A moment bootstrap for the extended Hubbard model on the zigzag ladder at n = 3/2

Spin-½ electrons move on an infinite one-dimensional lattice. The bonds are of two types:
  α (first neighbours): j–(j+1), with t = 1, V = 0.5
  β (second neighbours): j–(j+2), with t = −0.5, V = 0.25
Each site has four bonds.

  H = Σ_bonds [−t T_ij + V n_i n_j] + Σ_sites U d_i,

with T_ij = Σ_σ (c†_iσ c_jσ + h.c.), n_i = n_i↑ + n_i↓ and d_i = n_i↑ n_i↓. Here U = 8. There are n = 3/2 electrons per site, and e is the ground-state energy per site. Which families of operators raise the lower bound on e most?

Bounds on e are rounded outwards (lower ones down, upper ones up), and a tiny safety margin can shift even round values. Gaps and percentages come from the rounded bounds.

For any operators O_a, the matrix ⟨O_a† O_b⟩ is positive semidefinite. The expectation values (moments) of a ground state averaged over the symmetries of H obey this. So the least energy of all symmetric moments that do, and that have the given density, is a lower bound, which a sum of squares certifies. The equation of motion
  [c_2↑, H] = 0.5 [c_0↑ + c_4↑] − [c_1↑ + c_3↑] + 8 n_2↓ c_2↑ + 0.25 [n_0 + n_4] c_2↑ + 0.5 [n_1 + n_3] c_2↑
suggests which O to try.

Positive density matrices on single bonds, kept throughout, give e ≥ 3.9999. At that optimum the amplitudes g = ⟨c†_i↑ c_j↑⟩ around a site have Σg² = 4 × 0.250² ≈ 0.250, above Pauli's limit ⟨n↑⟩(1 − ⟨n↑⟩) = 0.750 × 0.250 ≈ 0.188. Operators are taken from windows: those of radius 0 to 3, counted in bonds, around the site 0 hold 1, 5, 9 and 13 sites. Taking as O every c_i and c†_i in the largest window gives 4.2627. That optimum has Σg² = 2 × 0.2270² + 2 × 0.1647² ≈ 0.157. The site is empty, spin up, spin down or doubly occupied with probabilities 0, 0.250, 0.250 and 0.500, for which Cauchy–Schwarz allows 0.250(√0 + √0.500)² ≈ 0.125, so no state has these moments. Adding b_iσ = (2n_i,−σ − 1)c_iσ gives 4.4431. With windows of radius 0, 1, 2 and 3 this bound is 3.9999, 4.3839, 4.4269 and 4.4431.

Upper bounds come from trial states. Uncorrelated sites, filled at random so as to minimize just the on-site terms, have energy 5.6875. A Hartree–Fock state in a quadrupled cell (local spins up to 0.18, hardly any net spin) gives e ≤ 4.8370. Matrix-product states of bond dimension 16, 40 and 100 give e ≤ 4.6767, 4.6701 and 4.6691. A gap is the distance from a lower bound to 4.6691, relative to the energy 5.6875 − 4.6691 = 1.0184 gained over the uncorrelated sites.

Each round now tries every remaining family and keeps the best. One-site operators fill the window of radius 2, and the others that of radius 1, which has 7 bonds. Here a pair i, j is a bond; a triple i, j, k is any three connected sites; ñ_i = n_i − 1; S is the spin. Adjoints and all spin components are included. The 4-site ρ is the density matrix of the sites 0 1 2 3. A ground state also has ⟨[H, O]⟩ = 0, which is tried for number-conserving O of low degree whose equation needs no new moments. Trials above a size limit were skipped. Each entry is the rise of the rounded lower bound, in percent of the distance 0.2260 from 4.4431 to the upper bound, and 0 stands for anything under 0.05.
family | new moments at first | round 1 | round 2 | round 3 | round 4 | round 5 | round 6
{n_i, n_i², S_i, c†_i c_j} | 76 | 57.6 | 0.5 | 0 | 0 | 0 | 0
{c_i c_i, c_i c_j} | 32 | 38.6 | 0.8 | 0.3 | 0 | 0 | 0
ñ_i c_j | 75 | 66.9 | kept | kept | kept | kept | kept
S_i c_j | 87 | 51.5 | 8.7 | 2.9 | 1.4 | kept | kept
c†_i c_j c_j | 79 | 0.4 | 4.6 | 3.2 | kept | kept | kept
S_i b_j | 87 | 38.2 | 1.0 | 1.8 | 0.7 | 0.4 | kept
c†_i c_j c_k | 440 | 35.1 | 11.6 | kept | kept | kept | kept
ñ_i ñ_j c_k | 315 | 0 | 2.3 | 0.8 | 0.4 | not tried | not tried
c_i c_j c_k | 107 | 0 | 0.8 | 0.8 | 0.4 | 0 | 0
4-site ρ | 451 | 65.2 | 5.3 | 2.2 | 0.8 | 0.2 | 0.3
⟨[H, O]⟩ = 0 | 0 | no equations | no equations | 0.1 | 0.2 | 0.1 | 0
Once ñ_i c_j is in, the gain from c†_i c_j c_j grows from 0.4% to 4.6%. Once ñ_i c_j is in, the gain from ñ_i ñ_j c_k grows from 0% to 2.3%. Most of what 4-site ρ offered in round 1 is also supplied by ñ_i c_j. Most of what {n_i, n_i², S_i, c†_i c_j} offered in round 1 is also supplied by ñ_i c_j.

In the ladder each row adds to those above it. The last columns are some uncertified means at one optimum. Sums and limits use their unrounded values.
added | moments | largest matrix | seconds for this solve alone | lower bound | gap | d_i | T_ij on α | n_i n_j on α | T_ij on β | S_i·S_j on β | Σg² | its Cauchy–Schwarz limit
bonds only | 18 | 4 | <0.1 | 3.9999 | 66% | 0.500 | 1.000 | 2.000 | −1.000 | 0.000 | 0.250 | 0.125
c_i | 28 | 13 | <0.1 | 4.2627 | 40% | 0.500 | 0.908 | 2.000 | −0.659 | 0.000 | 0.157 | 0.125
b_i | 48 | 26 | <0.1 | 4.4431 | 22% | 0.503 | 0.851 | 2.012 | −0.483 | −0.027 | 0.120 | 0.143
ñ_i c_j | 123 | 40 | <0.1 | 4.5942 | 7.4% | 0.510 | 0.828 | 2.151 | −0.566 | −0.129 | 0.126 | 0.159
c†_i c_j c_k | 576 | 88 | 0.8 | 4.6205 | 4.8% | 0.512 | 0.821 | 2.157 | −0.572 | −0.062 | 0.125 | 0.162
c†_i c_j c_j | 632 | 102 | 1 | 4.6277 | 4.1% | 0.513 | 0.819 | 2.159 | −0.573 | −0.062 | 0.125 | 0.163
S_i c_j | 697 | 116 | 2 | 4.6309 | 3.8% | 0.513 | 0.820 | 2.159 | −0.572 | −0.060 | 0.125 | 0.163
S_i b_j | 969 | 130 | 5 | 4.6319 | 3.7% | 0.513 | 0.820 | 2.160 | −0.573 | −0.060 | 0.125 | 0.164
4-site ρ | 1217 | 130 | 7 | 4.6325 | 3.6% | 0.513 | 0.820 | 2.160 | −0.573 | −0.060 | 0.125 | 0.164
all the others at once | 1614 | 154 | 8 | 4.6338 | 3.5% | 0.514 | 0.823 | 2.160 | −0.575 | −0.059 | 0.126 | 0.165

From the bound 4.6325 after round 6, leaving out c_i costs 0.0377; b_i costs 0.0070; c†_i c_j c_k costs 0.0063; ñ_i c_j costs 0.0045; S_i c_j costs 0.0019; c†_i c_j c_j costs 0.0017; S_i b_j costs 0.0011; 4-site ρ costs 0.0006.

The gap 0.0353 of the best bound splits among the terms of H by the difference of their uncertified means:
term | coefficient per site | mean in the bound | in the best trial state | part of the gap
d_i | 8 | 0.51392 | 0.51433 | 0.0033
T_ij on α bonds | −1 | 0.82266 | 0.80729 | 0.0154
n_i n_j on α bonds | 0.5 | 2.16031 | 2.16922 | 0.0045
T_ij on β bonds | 0.5 | −0.57513 | −0.55379 | 0.0107
n_i n_j on β bonds | 0.25 | 2.21025 | 2.21585 | 0.0014

Result: 4.6338 ≤ e ≤ 4.6691, a gap of 3.5%. The best mean-field energy found, 4.8370, is too high by 0.1679 to 0.2032.